Sharing out the kinetic energy in H₈⁷⁺ as a staggered trigonal dumbbell

Nucleus 1 (charge 1) is at (0,0,0.4); nucleus 2 (charge 1) is at (0,0,−0.4); nuclei 3–5 (charge 1) are at height z = 0.8, 0.6 from the z axis, at azimuths 0°, 120° and 240°; nuclei 6–8 (charge 1) are at height z = −0.8, 0.6 from the z axis, at azimuths 60°, 180° and 300°. They are held fixed. An electron in ℝ³, at distances r₁, …, r₈ from them, has H = −½Δ − 1/r₁ − … − 1/r₈ in atomic units. How well do fragments of fewer than 8 nuclei bound its ground energy E from below?

Bounds are rounded outwards (lower ones down, upper ones up). Gaps, and the percentages of them closed, come from the printed bounds.

The point group D₃d makes the sites within {1,2} and {3–8} equivalent. The distances are
site | to 1 | to 2 | to 3 | to 4 | to 5 | to 6 | to 7 | to 8
1 | 0 | 0.8 | 0.721 | 0.721 | 0.721 | 1.34 | 1.34 | 1.34
3 | 0.721 | 1.34 | 0 | 1.04 | 1.04 | 1.71 | 2 | 1.71

If H is an average of Hamiltonians with charges on fewer sites, E is at least the average of their ground energies, since H's ground state is a trial state for each of these fragments. If each fragment's weight is shared among its images under D₃d, it's enough to match the total charges 2 on {1,2} and 6 on {3–8}. Single atoms do best with charge 8 each and the weights 1/4 and 3/4, which gives E ≥ −32. For more sites, a search with linear programs picks weights, and charges in steps of 0.5. Beyond pairs it skips some sets of sites, favouring the most spread out. Pairs are certified in spheroidal coordinates, larger fragments by Birman–Schwinger.

With nearest-neighbour pairs:
−½Δ − 2/r₁ − 6/r₃ (sites 0.721 apart) ≥ −20.81, weight 1
Its images average to H, so E ≥ −20.81.

With all pairs:
−½Δ − 4/r₁ − 4/r₆ (sites 1.34 apart) ≥ −11.29, weight 1/2
−½Δ − 4/r₃ − 4/r₇ (sites 2 apart) ≥ −10.05, weight 1/2
The charges add up: (1/2)(4) = 2 on {1,2}; (1/2)(4) + (1/2)(8) = 6 on {3–8}. So E ≥ −(1/2)(11.29) − (1/2)(10.05) ≥ −10.67.

With triples:
−½Δ − 3/r₁ − 2.5/r₆ − 2.5/r₇ (sites 1.34, 1.34, 1.04 apart) ≥ −8.88, weight 2/3
−½Δ − 2.5/r₃ − 2.5/r₄ − 3/r₇ (sites 1.04, 2, 1.71 apart) ≥ −7.86, weight 1/3
The charges add up: (2/3)(3) = 2 on {1,2}; (2/3)(5) + (1/3)(8) = 6 on {3–8}. So E ≥ −(2/3)(8.88) − (1/3)(7.86) ≥ −8.54.

With quadruples:
−½Δ − 2/r₁ − 1.5/r₃ − 2/r₆ − 2/r₇ (sites 0.721, 1.34, 1.34, 1.71, 2, 1.04 apart) ≥ −7.29, weight 1/2
−½Δ − 2/r₁ − 2/r₃ − 2/r₆ − 2.5/r₇ ≥ −8.45, weight 1/2
The charges add up: (1/2)(2) + (1/2)(2) = 2 on {1,2}; (1/2)(5.5) + (1/2)(6.5) = 6 on {3–8}. So E ≥ −(1/2)(7.29) − (1/2)(8.45) ≥ −7.87.

All 8 nuclei together, with 16 Sturmian shells each, give −7.3846 ≤ E ≤ −7.3825 in 2.9 s. Gaps are measured from −7.3825.
fragments | site sets tried | lower | gap/(−E) | previous gap closed | added time
atoms | 2 | −32 | 333% | – | –
nearest-neighbour pairs | 1 | −20.81 | 182% | 45% | 0.2 s
all pairs | 6 | −10.67 | 45% | 76% | 0.4 s
triples | 6 | −8.54 | 16% | 65% | 24 s
quadruples | 9 | −7.87 | 6.6% | 58% | 14 s

By weight, the chosen pairs are 1.67 apart, against 1.27 over all 28 pairs. Searching again without one pair and its equivalents takes −10.67 to −11.08 for {1,6} and −10.87 for {3,7}. The pair bound lets each fragment choose its own state, with these uncertified moments:
state | ⟨−½Δ⟩ | ⟨1/r⟩ at 1,2 | ⟨1/r⟩ at 3–8
{1,6}, charges 4, 4 | 7.16 | 2.30 | 2.30
{3,7}, charges 4, 4 | 7.79 | – | 2.23
all 8 | 1.9 | 1.61 | 1.01
On average they pay 7.48 of kinetic energy for 18.2 of attraction, where the real state pays 1.9 for 9.3.

The nuclei repel by at least 24.82, so the −20.81 from nearest-neighbour pairs, unlike the atoms' bound, puts this geometry above −0.5, the energy of hydrogen and 7 distant bare nuclei.